Ca¹⁸⁺, lowest ¹Pᵉ state: a two-sided bound from Temple's inequality, and the terms that raise the lower bound

Electrons 1 and 2 move around a fixed nucleus of charge 20. Their distances from it are a and b, and from each other u, and ∇ acts on the coordinates of both. E is the lowest level with orbital angular momentum 1 and even parity whose spatial wave function is symmetric in 1 and 2. In units of 1/20 bohr and 400 hartree
  H = −∇²/2 + V, with V = −1/a − 1/b + 1/(20u).
The task is to bound E from both sides, without a basis set. Proved bounds are rounded outwards at each step, starting from unrounded values. The window and the final percentages come from the printed energies, and a number after “at most” is rounded up.

Use Hylleraas's coordinates s = a + b, t = a − b and u. Let p = ab, and let c = (a² + b² − u²)/(2ab) be the cosine of the angle at the nucleus. So V = 1/(20u) − s/p, and the configurations are |t| ≤ u ≤ s. The Cartesian coordinates x₁, y₁, x₂, y₂ are measured from the nucleus. The lowest state with angular momentum 0 about the z axis is unique and has no nodes beyond those that its symmetry forces, so it is χ times a function of s, t and u that is even in t, where χ = (x₁y₂ − y₁x₂)st. As ∇²χ = 0, ∇²(χf) = χΔf, where Δf = ∇²f + 2∇χ·∇f/χ. Then
  |∇s|² = 2, |∇t|² = 2, |∇u|² = 2, ∇s·∇t = 0, ∇s·∇u = s(1 − c)/u, ∇t·∇u = t(1 + c)/u, Δs = 4/s + 4s/p, Δt = 4/t − 4t/p, Δu = 12/u.

Let E₁ be the next level among states of this form, or the start of their continuum if there is none. On these states (H − E)(H − E₁) ≥ 0, as no level lies between. For a trial state with mean ⟨H⟩ < E₁ and variance σ² = ⟨H²⟩ − ⟨H⟩², that gives
  ⟨H⟩ − σ²/(E₁ − ⟨H⟩) ≤ E ≤ ⟨H⟩ (Temple's inequality).
E₁ may be replaced by a proved lower bound that is still above ⟨H⟩, but not by a variational estimate, which is too high. So first bound E₁ from below.

Leaving out the nonnegative term 1/(20u) can only lower each level. What is left is K = −∇²/2 − 1/a − 1/b. The two particles then move independently in hydrogen-like orbitals of energy −1/(2n²), and the two lowest states of this symmetry are 2p3p and 2p4p. This proves E₁ ≥ −0.15625.

To keep part of the repulsion, use Bazley's projection. For orthonormal states |i⟩ and the matrix U with entries ⟨i|u|j⟩, Cauchy–Schwarz gives 1/u ≥ Σ|i⟩(U⁻¹)ᵢⱼ⟨j|. Take the N lowest states of K. Then H is above an operator that is K + U⁻¹/20 on their span, and K on the rest.
  state | level of K | its row of U, up to the diagonal
  2p3p | −13/72 | 13.7896
  2p4p | −5/32 | −3.4012, 23.7050
E₁ is at least the smaller of the N × N matrix's second eigenvalue and the first level of K that is left out.
  N | second eigenvalue | first level left out
  2 | −0.1541 | −0.1450
With the exact U, N = 2 proves E₁ ≥ −0.1541.

The better of these is E₁ ≥ −0.1541. Now take ψ = χP exp(−S). For any function g,
  H(χg exp(−S)) = χ(Wg + ∇S·∇g − Δg/2) exp(−S), with W = V + ΔS/2 − |∇S|²/2.
The variance is the mean square of Hψ/ψ − ⟨H⟩, the deviation of the local energy. Each round shows how much of it lies in a few regions, but chooses its term by scanning a fixed list of 27 terms for P and 1 for S. A constant in a denominator is tried at two values, and the better is used. Terms are ranked by the lower bound that they give. The best term, one of the next four, the one with the lowest ⟨H⟩ and a few drawn at random are shortlisted and optimized more thoroughly, and the best of them is kept. A large variational calculation, which is no part of the proof, is done first to set the regions and the constants, to measure gains and to judge when to stop.
The tables below are only computed. Those of the shortlists use unrounded values, and leave out near-ties with the best. For each state that is kept, P is optimized again after S is rounded, and ⟨H⟩ and σ² are enclosed by quadrature with rigorous error bounds.

Start with S = 0.455s and P = 1. The local energy is
  W = 0.91/s + 0.05/u − 0.207025 − 0.09s/p,
so its mean and variance follow from those of its terms, which are shown rounded:
  term | mean | covariances with the terms so far
  1/s | 0.07000 | 0.0004083
  1/u | 0.09384 | 0.0005474, 0.001203
  s/p | 0.3850 | 0.002246, 0.002190, 0.02695
Then ⟨H⟩ ≈ −0.17328 and σ² ≤ 2.22×10⁻⁴. Temple's correction is at most 2.22×10⁻⁴/0.0191 ≤ 0.0117, which proves −0.1850 ≤ E ≤ −0.1732.

Round 1. Of six regions, which may overlap, those with the most variance are:
  region | probability | share of σ² | mean deviation there
  u < 8 | 15% | 37% | 0.019
  min(a, b) < 2 | 8% | 36% | −0.014
  s < 12 | 21% | 50% | 0.014
With S = αs, some shortlisted terms for P have these values of ∇S·∇g − Δg/2:
  g = u: αs(1 − c)/u − 6/u
  g = t²/(10 + s): −6/(10 + s) + 4t²/(p(10 + s)) + 2t²/(s(10 + s)²) + 2st²/(p(10 + s)²) − 2αt²/(10 + s)² − 2t²/(10 + s)³
  g = s²u: 2s²(c − 4)/u − 6u − 4s²u/p + αs³(1 − c)/u + 4αsu
  g = t²/s: −6/s + 6t²/(sp) − 2αt²/s²
With all the parameters optimized again for each shortlisted term:
  term | its coefficient | ⟨H⟩ | σ² | lower bound
  u in P | 0.025 | −0.1738870 | 1.77×10⁻⁴ | −0.18286
  t²/(10 + s) in P | 0.089 | −0.1764862 | 4.32×10⁻⁶ | −0.176679
  s²u in P | 0.000019 | −0.1736491 | 2.16×10⁻⁴ | −0.18469
  t²/s in P | 0.044 | −0.1763592 | 1.07×10⁻⁵ | −0.176842
Keep t²/(10 + s) in P. Rounded, S = 0.416s and P = 1 + 0.09t²/(10 + s).
Then ⟨H⟩ ≈ −0.1764869 and σ² ≤ 4.35×10⁻⁶. Temple's correction is at most 4.35×10⁻⁶/0.0223 ≤ 1.96×10⁻⁴, which proves −0.176683 ≤ E ≤ −0.176486.

Round 2. Of six regions, which may overlap, those with the most variance are:
  region | probability | share of σ² | mean deviation there
  min(a, b) < 2 | 7% | 36% | 0.0001
  s < 12 | 11% | 22% | 0.0019
  max(a, b) > 20 | 5% | 26% | −0.0033
With S = αs, some shortlisted terms for P have these values of ∇S·∇g − Δg/2:
  g = t⁶: 12t⁶/p − 42t⁴
  g = u²: 2αs(1 − c) − 14
  g = st⁴: −20st² − 2t⁴/s + 6st⁴/p + 2αt⁴
  g = t⁴: 8t⁴/p − 20t²
With all the parameters optimized again for each shortlisted term:
  term | its coefficient | ⟨H⟩ | σ² | lower bound
  t⁶ in P | 0.0000000018 | −0.1765276 | 2.32×10⁻⁶ | −0.176631
  u² in P | 0.00012 | −0.1764889 | 3.92×10⁻⁶ | −0.176664
  st⁴ in P | 0.000000072 | −0.1765379 | 2.20×10⁻⁶ | −0.176636
  t⁴ in P | 0.0000015 | −0.1765393 | 1.79×10⁻⁶ | −0.176619
Keep t⁴ in P. Rounded, S = 0.412s and P = 1 + 0.089t²/(10 + s) + 0.0000015t⁴.
Then ⟨H⟩ ≈ −0.17653928 and σ² ≤ 1.81×10⁻⁶. Temple's correction is at most 1.81×10⁻⁶/0.0224 ≤ 8.09×10⁻⁵, which proves −0.1766202 ≤ E ≤ −0.1765392.

Round 3. Of six regions, which may overlap, those with the most variance are:
  region | probability | share of σ² | mean deviation there
  u < 8 | 7% | 39% | 0.0010
  min(a, b) < 2 | 7% | 37% | within ±0.00005
  s < 12 | 10% | 43% | within ±0.00005
With S = αs, some shortlisted terms for P have these values of ∇S·∇g − Δg/2:
  g = s: −2/s − 2s/p + 2α
  g = u⁴: 4αsu²(1 − c) − 36u²
  g = su²: 2s(c − 8) − 2u²/s − 2su²/p + 2αs²(1 − c) + 2αu²
  g = s³: −12s − 6s³/p + 6αs²
  g = su: s(c − 7)/u − 2u/s − 2su/p + αs²(1 − c)/u + 2αu
With all the parameters optimized again for each shortlisted term:
  term | its coefficient | ⟨H⟩ | σ² | lower bound
  s in P | 0.014 | −0.1765139 | 1.90×10⁻⁶ | −0.176599
  u⁴ in P | 0.00000013 | −0.1765429 | 1.55×10⁻⁶ | −0.176612
  t²/s in P | 0.019 | −0.1765400 | 8.51×10⁻⁷ | −0.176578
  su² in P | 0.0000061 | −0.1765439 | 1.24×10⁻⁶ | −0.176599
  u in P | 0.0042 | −0.1765403 | 1.04×10⁻⁶ | −0.176587
  s³ in P | 0.0000045 | −0.1765417 | 1.41×10⁻⁶ | −0.176604
  su in P | 0.00024 | −0.1765446 | 8.69×10⁻⁷ | −0.176583
Keep t²/s in P, although su in P gives a lower ⟨H⟩. Rounded, S = 0.41s and P = 1 + 0.052t²/(10 + s) + 0.0000018t⁴ + 0.019t²/s.
Then ⟨H⟩ ≈ −0.17654154 and σ² ≤ 8.32×10⁻⁷. Temple's correction is at most 8.32×10⁻⁷/0.0224 ≤ 3.72×10⁻⁵, which proves −0.1765788 ≤ E ≤ −0.1765415.

Round 4. Of six regions, which may overlap, those with the most variance are:
  region | probability | share of σ² | mean deviation there
  u < 8 | 7% | 43% | 0.0011
  s < 12 | 10% | 25% | −0.0001
  c > 0.6 | 10% | 48% | 0.0014
With S = αs, some shortlisted terms for P have these values of ∇S·∇g − Δg/2:
  g = u/(30 + u): −6/(u(30 + u)) + αs(1 − c)/(u(30 + u)) + 8/(30 + u)² − αs(1 − c)/(30 + u)² − 2u/(30 + u)³
  g = u³/s: −3u(7 + c)/s + 2u³/(sp) − 2αu³/s² + 3αu(1 − c)
  g = 1/(30 + s): 2/(s(30 + s)²) + 2s/(p(30 + s)²) − 2α/(30 + s)² − 2/(30 + s)³
With all the parameters optimized again for each shortlisted term:
  term | its coefficient | ⟨H⟩ | σ² | lower bound
  u/(30 + u) in P | 0.18 | −0.17653790 | 3.96×10⁻⁷ | −0.1765555
  u³/s in P | 0.000082 | −0.17654294 | 5.43×10⁻⁷ | −0.1765671
  1/(30 + s) in P | 13 | −0.17654224 | 7.70×10⁻⁷ | −0.1765766
  u/(30 + s) in P | 0.15 | −0.17653913 | 3.80×10⁻⁷ | −0.1765561
  su² in P | 0.0000037 | −0.17654441 | 5.94×10⁻⁷ | −0.1765709
Keep u/(30 + u) in P, although su² in P gives a lower ⟨H⟩. Rounded, S = 0.413s and P = 1 + 0.055t²/(10 + s) + 0.00000184t⁴ + 0.0173t²/s + 0.18u/(30 + u).
Then ⟨H⟩ ≈ −0.17653914 and σ² ≤ 3.73×10⁻⁷. Temple's correction is at most 3.73×10⁻⁷/0.0224 ≤ 1.67×10⁻⁵, which proves −0.1765559 ≤ E ≤ −0.1765391.

Round 5. Of six regions, which may overlap, those with the most variance are:
  region | probability | share of σ² | mean deviation there
  min(a, b) < 2 | 7% | 17% | 0.00007
  s < 12 | 10% | 15% | 0.00023
  max(a, b) > 20 | 6% | 24% | −0.0011
With S = αs, some shortlisted terms for P have these values of ∇S·∇g − Δg/2:
  g = t²u/s: −t²(7 + 3c)/(su) − 6u/s + 6t²u/(sp) − 2αt²u/s² + αt²(1 − c)/u
  g = st²: −6s − 2t²/s + 2st²/p + 2αt²
With all the parameters optimized again for each shortlisted term:
  term | its coefficient | ⟨H⟩ | σ² | lower bound
  t²u/s in P | 0.000038 | −0.17653817 | 3.88×10⁻⁷ | −0.1765554
  1/(30 + s) in P | 16 | −0.17654671 | 1.55×10⁻⁷ | −0.1765536
  s in P | −0.0056 | −0.17654416 | 2.16×10⁻⁷ | −0.1765538
  s²u in P | no gain (meaning under about 1% of what is left to gain)
  st² in P | 0.000019 | −0.17654658 | 1.17×10⁻⁷ | −0.1765518
Keep st² in P, although 1/(30 + s) in P gives a lower ⟨H⟩. Rounded, S = 0.413s and P = 1 + 0.038t²/(10 + s) + 0.0000022t⁴ + 0.024t²/s + 0.2u/(30 + u) + 0.000019st².
Then ⟨H⟩ ≈ −0.176546613 and σ² ≤ 1.19×10⁻⁷. Temple's correction is at most 1.19×10⁻⁷/0.0224 ≤ 5.32×10⁻⁶, which proves −0.17655194 ≤ E ≤ −0.17654661.

Round 6. Of six regions, which may overlap, those with the most variance are:
  region | probability | share of σ² | mean deviation there
  min(a, b) < 2 | 7% | 28% | 0.00006
  s < 12 | 10% | 20% | 0.00002
  max(a, b) > 20 | 7% | 33% | 0.00024
With S = αs, some shortlisted terms for P have these values of ∇S·∇g − Δg/2:
  g = t⁴u: −2t⁴(5 + 2c)/u − 20t²u + 8t⁴u/p + αst⁴(1 − c)/u
  g = st²u: −st²(9 + c)/u − 6su − 2t²u/s + 2st²u/p + αs²t²(1 − c)/u + 2αt²u
With all the parameters optimized again for each shortlisted term:
  term | its coefficient | ⟨H⟩ | σ² | lower bound
  t⁴u in P | −0.000000011 | −0.176546771 | 1.07×10⁻⁷ | −0.17655155
  st⁴ in P | −0.000000065 | −0.176546459 | 5.29×10⁻⁸ | −0.17654881
  st²u in P | no gain
  su in P | 0.000058 | −0.176545994 | 1.15×10⁻⁷ | −0.17655113
  s³ in P | 0.0000020 | −0.176542840 | 1.80×10⁻⁷ | −0.17655088
  u⁴ in P | 0.000000023 | −0.176546440 | 1.16×10⁻⁷ | −0.17655161
Keep st⁴ in P, although t⁴u in P gives a lower ⟨H⟩. Rounded, S = 0.4134s and P = 1 + 0.0313t²/(10 + s) + 0.00000335t⁴ + 0.0255t²/s + 0.19u/(30 + u) + 0.000027st² − 0.000000065st⁴.
Then ⟨H⟩ ≈ −0.176546452 and σ² ≤ 5.37×10⁻⁸. Temple's correction is at most 5.37×10⁻⁸/0.0224 ≤ 2.40×10⁻⁶, which proves −0.17654886 ≤ E ≤ −0.17654645.

Round 7. Of six regions, which may overlap, those with the most variance are:
  region | probability | share of σ² | mean deviation there
  min(a, b) < 2 | 7% | 24% | 0.00015
  s < 12 | 10% | 16% | 0.00015
  max(a, b) > 20 | 7% | 41% | −0.00026
With all the parameters optimized again for each shortlisted term:
  term | its coefficient | ⟨H⟩ | σ² | lower bound
  s³ in P | −0.00000032 | −0.176545597 | 7.18×10⁻⁸ | −0.17654880
  t⁶ in P | 0.00000000032 | −0.176546943 | 3.34×10⁻⁸ | −0.17654843
  s in P | −0.0076 | −0.176544095 | 1.02×10⁻⁷ | −0.17654862
  su in P | 0.000020 | −0.176546982 | 3.96×10⁻⁸ | −0.17654874
Keep t⁶ in P, although su in P gives a lower ⟨H⟩. Rounded, S = 0.4133s and P = 1 + 0.03t²/(10 + s) + 0.0000033t⁴ + 0.026t²/s + 0.19u/(30 + u) + 0.00003st² − 0.00000007st⁴ + 0.0000000003t⁶.
Then ⟨H⟩ ≈ −0.176547002 and σ² ≤ 3.25×10⁻⁸. Temple's correction is at most 3.25×10⁻⁸/0.0224 ≤ 1.46×10⁻⁶, which proves −0.17654847 ≤ E ≤ −0.17654700.
In one more round, the best term closes less than a fifth of the gap from the last table's best bound to the large calculation's E, so stop here.

The window is 1.5×10⁻⁶ wide, at most 2.9×10⁻⁵ of the binding energy below the continuum for this symmetry at −0.125. The large variational calculation gives E ≈ −0.17654756 and E₁ ≤ −0.1535 (computed). So 62% of the window lies below E, and a better bound on E₁ could cut Temple's correction by at most 3%.